Energy bounds for the spin-½ XX–Ising chain with correlated random bonds

An infinite chain has spins Sₙ of length ½ (ħ = 1). A bond of type A adds 0.25 (SˣₙSˣₙ₊₁ + SʸₙSʸₙ₊₁) to H, and one of type B adds SᶻₙSᶻₙ₊₁. The letters form a Markov chain: A follows A with probability 1/2, and follows B with probability 1. Bound the ground-state energy per site, e.

Bounds are rounded outwards (lower ones down, upper ones up). Gaps and percentages come from the printed numbers.

A and B have frequencies 2/3 and 1/3. Share each term equally among the windows of three spins that hold it. H is the sum of the windows' operators, so e is at least the mean of their lowest levels.

bonds | frequency | operator | lowest level
AA | 1/3 | 0.125 (Sˣ₁Sˣ₂ + Sʸ₁Sʸ₂) + 0.125 (Sˣ₂Sˣ₃ + Sʸ₂Sʸ₃) | −√2/16 ≈ −0.0884
AB | 1/3 | 0.125 (Sˣ₁Sˣ₂ + Sʸ₁Sʸ₂) + 0.5 Sᶻ₂Sᶻ₃ | −√5/16 ≈ −0.1398
BA | 1/3 | 0.5 Sᶻ₁Sᶻ₂ + 0.125 (Sˣ₂Sˣ₃ + Sʸ₂Sʸ₃) | −√5/16 ≈ −0.1398

So e ≥ −0.1227.

On four spins equal shares give −0.1266. Shares may depend on the word, if they still add up along the chain. These optimized and rounded ones do better:

bonds | frequency | operator | lowest level
AAA | 1/6 | 0.05 (Sˣ₁Sˣ₂ + Sʸ₁Sʸ₂) + 0.15 (Sˣ₂Sˣ₃ + Sʸ₂Sʸ₃) + 0.05 (Sˣ₃Sˣ₄ + Sʸ₃Sʸ₄) | −√13/40 ≈ −0.0901
AAB | 1/6 | 0.05 (Sˣ₁Sˣ₂ + Sʸ₁Sʸ₂) + 0.2 (Sˣ₂Sˣ₃ + Sʸ₂Sʸ₃) + 0.5 Sᶻ₃Sᶻ₄ | −0.1720
ABA | 1/3 | 0 | 0
BAA | 1/6 | 0.5 Sᶻ₁Sᶻ₂ + 0.2 (Sˣ₂Sˣ₃ + Sʸ₂Sʸ₃) + 0.05 (Sˣ₃Sˣ₄ + Sʸ₃Sʸ₄) | −0.1720
BAB | 1/6 | 0.5 Sᶻ₁Sᶻ₂ + 0.25 (Sˣ₂Sˣ₃ + Sʸ₂Sʸ₃) + 0.5 Sᶻ₃Sᶻ₄ | −√5/8 ≈ −0.2795

So e ≥ −0.1190.

On five spins equal shares give −0.1186. These optimized and rounded ones do better:

bonds | frequency | operator | lowest level
AAAA | 1/12 | 0.02 (Sˣ₁Sˣ₂ + Sʸ₁Sʸ₂) + 0.1 (Sˣ₂Sˣ₃ + Sʸ₂Sʸ₃) + 0.1 (Sˣ₃Sˣ₄ + Sʸ₃Sʸ₄) + 0.03 (Sˣ₄Sˣ₅ + Sʸ₄Sʸ₅) | −0.0846
AAAB | 1/12 | 0.02 (Sˣ₁Sˣ₂ + Sʸ₁Sʸ₂) + 0.08 (Sˣ₂Sˣ₃ + Sʸ₂Sʸ₃) + 0.04 (Sˣ₃Sˣ₄ + Sʸ₃Sʸ₄) + 0.06 Sᶻ₄Sᶻ₅ | −0.0596
AABA | 1/6 | 0.04 (Sˣ₁Sˣ₂ + Sʸ₁Sʸ₂) + 0.14 (Sˣ₂Sˣ₃ + Sʸ₂Sʸ₃) + 0.44 Sᶻ₃Sᶻ₄ + 0.05 (Sˣ₄Sˣ₅ + Sʸ₄Sʸ₅) | −0.1511
ABAA | 1/6 | 0.04 (Sˣ₁Sˣ₂ + Sʸ₁Sʸ₂) + 0.44 Sᶻ₂Sᶻ₃ + 0.12 (Sˣ₃Sˣ₄ + Sʸ₃Sʸ₄) + 0.05 (Sˣ₄Sˣ₅ + Sʸ₄Sʸ₅) | −0.1475
ABAB | 1/6 | 0.04 (Sˣ₁Sˣ₂ + Sʸ₁Sʸ₂) + 0.38 Sᶻ₂Sᶻ₃ + 0.08 (Sˣ₃Sˣ₄ + Sʸ₃Sʸ₄) + 0.12 Sᶻ₄Sᶻ₅ | −0.1340
BAAA | 1/12 | 0.06 Sᶻ₁Sᶻ₂ + 0.06 (Sˣ₂Sˣ₃ + Sʸ₂Sʸ₃) + 0.08 (Sˣ₃Sˣ₄ + Sʸ₃Sʸ₄) + 0.03 (Sˣ₄Sˣ₅ + Sʸ₄Sʸ₅) | −0.0664
BAAB | 1/12 | 0.06 Sᶻ₁Sᶻ₂ + 0.04 (Sˣ₂Sˣ₃ + Sʸ₂Sʸ₃) + 0.02 (Sˣ₃Sˣ₄ + Sʸ₃Sʸ₄) + 0.06 Sᶻ₄Sᶻ₅ | −(3 + √29)/200 ≈ −0.0419
BABA | 1/6 | 0.12 Sᶻ₁Sᶻ₂ + 0.08 (Sˣ₂Sˣ₃ + Sʸ₂Sʸ₃) + 0.38 Sᶻ₃Sᶻ₄ + 0.05 (Sˣ₄Sˣ₅ + Sʸ₄Sʸ₅) | −0.1356

So e ≥ −0.1158.

From above, cut the chain into blocks in symmetrized ground states, so that cut bonds average to zero. For example, open blocks have ground energies −0.125 for A, −0.250 for B, −0.280 for AAA, −0.388 for AAB, −0.354 for ABA and −0.515 for BAB. Cuts chosen from left to right, each after seeing the bonds of the longest allowed block and the next bond, give e ≤ −0.097 for blocks of up to 2 spins, −0.1040 for 4, −0.1064 for 6, −0.1077 for 8 and −0.1084 for 10.

In the optimized lower bounds below, each window may pass to the next any operator on their common spins, which can beat the shares printed above. A gap is the distance to −0.1084, as a fraction of |e| ≈ 0.1084.

spins | words | equal shares | gap | optimized | gap | time
3 | 3 | −0.1227 | 13% | −0.1227 | 13% | 0.06 s
4 | 5 | −0.1266 | 17% | −0.1183 | 9.1% | 0.2 s
5 | 8 | −0.1186 | 9.4% | −0.1139 | 5.1% | 0.4 s
6 | 13 | −0.120 | 11% | −0.1132 | 4.4% | 2 s

Hence −0.1132 ≤ e ≤ −0.1084. The lower bound comes from the optimized windows of six spins in this table, by a separate certificate that is not printed. As an uncertified estimate, a matrix-product state on a typical sample of 1500 bonds has −0.111 per site, which suggests that roughly 54% of this gap is the upper bound's.